Rydberg blockade on a ring of 12, at detuning Δ = 3

12 atoms are numbered around a ring, and first and second neighbours are blockaded. No such pair may be doubly excited. In units of half the Rabi frequency, H = −Σ σˣᵢ − Δk on the allowed configurations, where k counts excited atoms and Δ = 3. Bound the lowest energy E₀.

Bounds, including those on Hψ/ψ, ⟨k⟩ and the cliques' levels, are rounded outwards (lower ones down, upper ones up). Widths come from the printed bounds.

Keeping the blockade only inside the cliques {1,2,3}, {4,5,6}, {7,8,9}, {10,11,12} enlarges the space, which can only lower the energy. Each clique is then a superatom whose drive grows as √size, with lowest level −(3 + √(9 + 4×3))/2 > −3.792, so E₀ ≥ −4×3.792 = −15.168.

Off-diagonal elements are ≤ 0, so E₀ ≥ min Hψ/ψ for any ψ > 0 (Barta). The N(k) configurations with k excitations leave at most F(k) atoms free to be excited. Take ψ = 1.26ᵏ. Then Hψ/ψ (last column) is lowest for an excited set that leaves the most free:
k | N | such a set | its free atoms | F | −k/1.26 − 3k − 1.26F ≥
0 | 1 | {} | {1…12} | 12 | −15.12
1 | 12 | {1} | {4…10} | 7 | −12.62
2 | 42 | {1,4} | {7,8,9,10} | 4 | −12.63
3 | 40 | {1,4,7} | {10} | 1 | −12.65
4 | 3 | {1,4,7,10} | {} | 0 | −15.18
So this ψ gives E₀ ≥ −15.18. From above, ψ = 8.4ᵏ weights the rows by N×70.56ᵏ, mostly k = 3 (15.9%) and k = 4 (83.9%). The unrounded weights give ⟨k⟩ ≥ 3.836, so E₀ ≤ −(3 + 2/8.4)⟨k⟩ ≤ −12.42.

Now let ψ be any function of k. Barta gives E₀ ≥ −13.55 if every ratio r(k) = ψ(k+1)/ψ(k) has F(k)r(k) ≤ 13.55 − 3k − k/r(k−1). Rounding each down:
  r(0) = 13.55/12 → 1.129
  r(1) = (13.55 − 3 − 1/1.129)/7 → 1.38
  r(2) = (13.55 − 6 − 2/1.38)/4 → 1.525
  r(3) = (13.55 − 9 − 3/1.525)/1 → 2.582
and finally 13.55 − 12 − 4/2.582 ≈ 0.00081 ≥ 0. This is a tridiagonal eigenproblem with squared off-diagonals (k+1)F(k) = 12, 14, 12, 4. Rayleigh's upper bound replaces F(k) by its mean (k+1)N(k+1)/N(k), giving 12, 2²×42/12 ≈ 14.0, 3²×40/42 ≈ 8.57, 4²×3/40 ≈ 1.20.

Barta's and Rayleigh's bounds, each optimized separately, with parameters counted after symmetry and widths relative to the 1.2388 that driving provably gains below −12:
  ψ(k), from the two tridiagonal eigenvalues (4 parameters): [−13.5492, −12.6262], 75%
  × a factor per free atom (5 parameters): [−13.3890, −13.1460], 20%
  × pair factors at distance 2 in the blockade graph (6 parameters): [−13.3231, −13.2008], 9.9%
  eigenvector (all 98 configurations): [−13.2389, −13.2388]

Eigenvectors also give E₀ ≥ −12.3426 at Δ = 2.75 and −14.1512 at 3.25. By concavity in Δ, the ground state's ⟨k⟩ lies between 4(13.2388 − 12.3426) = 3.5848 and 4(14.1512 − 13.2388) = 3.6496. So a measurement finds one of the 3 maximum independent sets with probability ≥ ⟨k⟩ − 3 ≥ 0.5848 (numerically 0.68).